Quenched free energy of a disordered Ising ladder

Ising spins ± sit on an infinite two-leg ladder. A step adds a rung, with weight u if its spins are equal or v if not, times x and y for equal spins along the first and second leg. Steps are independently of type A with u = 4 or B with u = 1, with probabilities 2/3 and 1/3, and x = 2, y = 2 and v = 1 throughout. Bound γ = lim ⟨ln Z⟩/N = −βf per step.

Bounds are rounded outwards (lower ones down, upper ones up), as are the least and greatest ratios below. Gaps come from the printed numbers.

The state is the last rung, parallel or opposite. From the old state (row) to the new (column), the transfer matrices are A = [20 4; 16 5] and B = [5 4; 4 5].

By Jensen, averaging Z itself bounds γ from above: (2/3)A + (1/3)B = [15 4; 12 5] has the characteristic polynomial λ² − 20λ + 27 and top eigenvalue 10 + √73 ≈ 18.5440, so γ ≤ 2.9202. Multiplying each type's matrix by some c > 0 only adds ⟨ln c⟩ to γ, but can improve this annealed bound (Morita). Annealing shifts the types' frequencies to 0.843 and 0.157, and c = (2, 5) counters that. It gives [35 12; 28 15], with eigenvalue 25 + 2√109 ≈ 45.8806, and subtracting (2/3) ln 2 + (1/3) ln 5 leaves γ ≤ 2.8275. Such weights on runs of 2, 3 and 4 steps give 2.8270807, 2.8270804 and 2.8270804. From below, ln Z is convex in the entries' logarithms, so each entry may be replaced by its geometric mean: [12.5992 4; 10.0794 5] has eigenvalue 16.1992, and γ ≥ 2.7849.

End the product of matrices with the column e = (1, 1), which doesn't change γ. A step M after the k steps W multiplies Z by a weighted mean of the ratios of WMe's components to We's, whatever came earlier. So the mean logarithms of the least and greatest ratio bound γ.
k = 0: Ae = (24, 21): 21 to 24; Be = (9, 9): 9. So (2/3) ln 21 + (1/3) ln 9 ≤ γ ≤ (2/3) ln 24 + (1/3) ln 9, or 2.762 ≤ γ ≤ 2.852.
k = 1: AAe = (564, 489): 163/7 to 47/2; ABe = (216, 189): 9; BAe = (204, 201): 67/3 to 68/3; BBe = (81, 81): 9. So (4/9) ln(163/7) + (1/3) ln 9 + (2/9) ln(67/3) ≤ γ ≤ (4/9) ln(47/2) + (1/3) ln 9 + (2/9) ln(68/3), or 2.8216 ≤ γ ≤ 2.8291.
k = 2: AAAe = (13236, 11469): 23.453 to 1103/47; AABe = (5076, 4401): 9; ABAe = (4884, 4269): 1423/63 to 407/18; ABBe = (1944, 1701): 9; BAAe = (4776, 4701): 1567/67 to 398/17; BABe = (1836, 1809): 9; BBAe = (1824, 1821): 607/27 to 608/27; BBBe = (729, 729): 9. The unrounded ratios give 2.82663 ≤ γ ≤ 2.82725.
k = 3: AAAAe = (310596, 269121): 23.465 to 23.467; AAABe = (119124, 103221): 9; AABAe = (114756, 99489): 22.605 to 22.608; AABBe = (45684, 39609): 9; ABAAe = (114324, 99921): 23.406 to 23.408; ABABe = (43956, 38421): 9; ABBAe = (43764, 38289): 22.509 to 22.513; ABBBe = (17496, 15309): 9; BAAAe = (112056, 110289): 23.460 to 23.463; BAABe = (42984, 42309): 9; BABAe = (41496, 40881): 22.598 to 22.602; BABBe = (16524, 16281): 9; BBAAe = (42684, 42609): 23.398 to 23.402; BBABe = (16416, 16389): 9; BBBAe = (16404, 16401): 22.497 to 22.503; BBBBe = (6561, 6561): 9. The unrounded ratios give 2.827043 ≤ γ ≤ 2.827094.

Gaps are relative to the plain annealed bound's excess over the last row's midpoint, 0.0931.
k | sequences | γ ≥ | γ ≤ | gap | time
3 | 16 | 2.827043 | 2.827094 | 0.055% | <0.01 s
4 | 32 | 2.8270773 | 2.8270815 | 0.0045% | <0.01 s
5 | 64 | 2.82708011 | 2.82708045 | 0.00037% | <0.01 s

The periodic chain ABA = [3920 964; 3424 845] grows at 2.8228 per step, below γ. Long pure stretches, with eigenvalues (25 + √481)/2 and 9, give 2.8361, above γ.